Enclosing the natural occupation numbers of H₂CCl⁺

H₂CCl⁺ is planar (yz), with C–Cl in that order along the twofold axis z. It has C–H = 1.10 Å, C–Cl = 1.60 Å and ∠HCCl = 119°. Ĥ is the Coulomb Hamiltonian of 10 electrons (14 more are frozen) in 9 orbitals: 6a₁² 2b₂² 7a₁² 2b₁² 3b₂² of Hartree–Fock (RHF) in cc-pVDZ, and the 4 virtual combinations closest to the STO-3G space. Its rounded integrals define a finite-basis problem, not the continuum one. Energies are in mEh, with totals counted from E(RHF) = −498.176 Eh. The Fock levels are 6a₁ −1178 (44% on C), 2b₂ −970 (55% on C), 7a₁ −915 (56% on Cl), 2b₁ −796 (82% on Cl), 3b₂ −742 (86% on Cl), 3b₁ −189 (82% on C), 8a₁ 124 (49% on C), 9a₁ 272 (53% on H) and 4b₂ 330 (58% on H). Percentages are uncertified weights of orbitals on sets of like atoms and, below, of vectors in excitations i → a of the RHF determinant (only the largest are listed).

ψ is the lowest of 1408 ¹A₁ states (in C₂v), and n₁ ≥ … ≥ n₉ are the eigenvalues of its spin-summed one-electron density matrix. Given sharp floors L under its energy and β under the next level, bound them from the energies E and occupations of trial states φ: configuration interaction with at most a given number of unpaired electrons, the seniority. Bounds are rounded outwards. Widths are taken from the printed bounds; other table entries, intermediate steps and diagnostics use unrounded values.

As an exception, sums of occupations come from their rounded bounds. The margin (±) from Weyl's inequality is rounded up.

The second ¹A₁ level (82% 2b₁ → 3b₁), rounded down, is β = 226. A verified Cholesky factorization of Ĥ − β plus a rank-one term proves that only ψ lies below it (this step needs the whole matrix, and is not timed below). A converged Temple bound gives L ≈ −75.8843. By Eckart, the angle between φ and ψ has sin²θ ≤ (E − L)/(β − L). Half of any orbital's occupation is a probability, sin²α, and no measurement separates two states by more than their angle, so α moves by at most θ. By min–max this holds for each n_k.

Seniority 4 lies 0.84464 above L, so θ ≤ arcsin √(0.84464/301.884) ≈ 0.05292. Its n₆ = 0.0432 has α = 0.1475, so ψ's lies between 2 sin²(0.1475 − θ) and 2 sin²(0.1475 + θ), in [0.017, 0.080]. Its n₅ = 1.9607 has α = 1.4302, so ψ's lies between 2 sin²(1.4302 − θ) and 2 sin²(1.4302 + θ), in [1.925, 1.985]. Weyl's inequality with the trace distance gives only n₆ = 0.0432 ± 0.106, which does not even prove it positive. The last column divides by the uncertified true n₆ = 0.0446.
φ | dimension | ms to find φ | E − L | θ ≤ | true θ (uncertified) | n₅ of φ | of ψ | n₆ of φ | of ψ | width/n₆
RHF | 1 | <0.1 | 75.9 | 0.526 | 0.25 | 2 | [1.497, 2] | 0 | [0, 0.503] | 11
seniority 0 | 126 | 0.5 | 47.0 | 0.406 | 0.20 | 1.9826 | [1.542, 2] | 0.0213 | [0, 0.475] | 11
seniority 2 | 476 | 8 | 36.4 | 0.355 | 0.17 | 1.9742 | [1.591, 2] | 0.0299 | [0, 0.423] | 9.5
seniority 4 | 1036 | 75 | 0.845 | 0.0530 | 0.019 | 1.9607 | [1.925, 1.985] | 0.0432 | [0.017, 0.080] | 1.4
seniority 6 | 1366 | 190 | 0.198 | 0.0257 | 0.0079 | 1.9595 | [1.943, 1.973] | 0.0444 | [0.030, 0.061] | 0.70

With seniority 6's θ ≤ 0.0257:
occupation | φ's natural orbital | in φ | α | in ψ
n₁ | 83% 3b₂ | 1.9982 | 1.5408 | [1.9938, 2]
n₂ | 91% 6a₁ | 1.9856 | 1.4859 | [1.975, 1.993]
n₃ | 83% 2b₂ | 1.9773 | 1.4640 | [1.965, 1.987]
n₄ | 91% 7a₁ | 1.9723 | 1.4529 | [1.959, 1.984]
n₅ | 100% 2b₁ | 1.9595 | 1.4281 | [1.943, 1.973]
n₆ | 100% 3b₁ | 0.0444 | 0.1495 | [0.030, 0.061]
n₇ | 86% 8a₁ | 0.0244 | 0.1106 | [0.014, 0.037]
n₈ | 100% 4b₂ | 0.0194 | 0.0986 | [0.010, 0.031]
n₉ | 86% 9a₁ | 0.0189 | 0.0975 | [0.010, 0.031]

The weak occupations, from n₆ on, add up to [0.064, 0.160], while 10 less the others gives [0.06, 0.17]. Between 0.02 and 1.98, a common rule for choosing active orbitals, lie n₅ to n₆, and 6 others remain undecided. Lowering L by 0.1 would widen n₆ to [0.027, 0.065], by 1 to [0.014, 0.089] and by 10 to [0, 0.212].

Varying C–H, with new orbitals, seniority 6 gives:
C–H | E − L | β − L | θ ≤ | n₅ of φ | of ψ | n₆ of φ | of ψ
1.00 Å | 0.177 | 300 | 0.0243 | 1.9585 (2b₁) | [1.943, 1.972] | 0.0450 (3b₁) | [0.031, 0.061]
1.10 Å | 0.198 | 302 | 0.0257 | 1.9595 (2b₁) | [1.943, 1.973] | 0.0444 (3b₁) | [0.030, 0.061]
1.30 Å | 0.362 | 301 | 0.0347 | 1.9597 (2b₂) | [1.937, 1.977] | 0.0445 (3b₁) | [0.026, 0.068]
1.50 Å | 0.471 | 298 | 0.0398 | 1.9309 (3b₂) | [1.898, 1.957] | 0.0625 (8a₁) | [0.037, 0.094]
1.80 Å | 0.593 | 231 | 0.0507 | 1.8520 (3b₂) | [1.794, 1.901] | 0.1371 (8a₁) | [0.090, 0.193]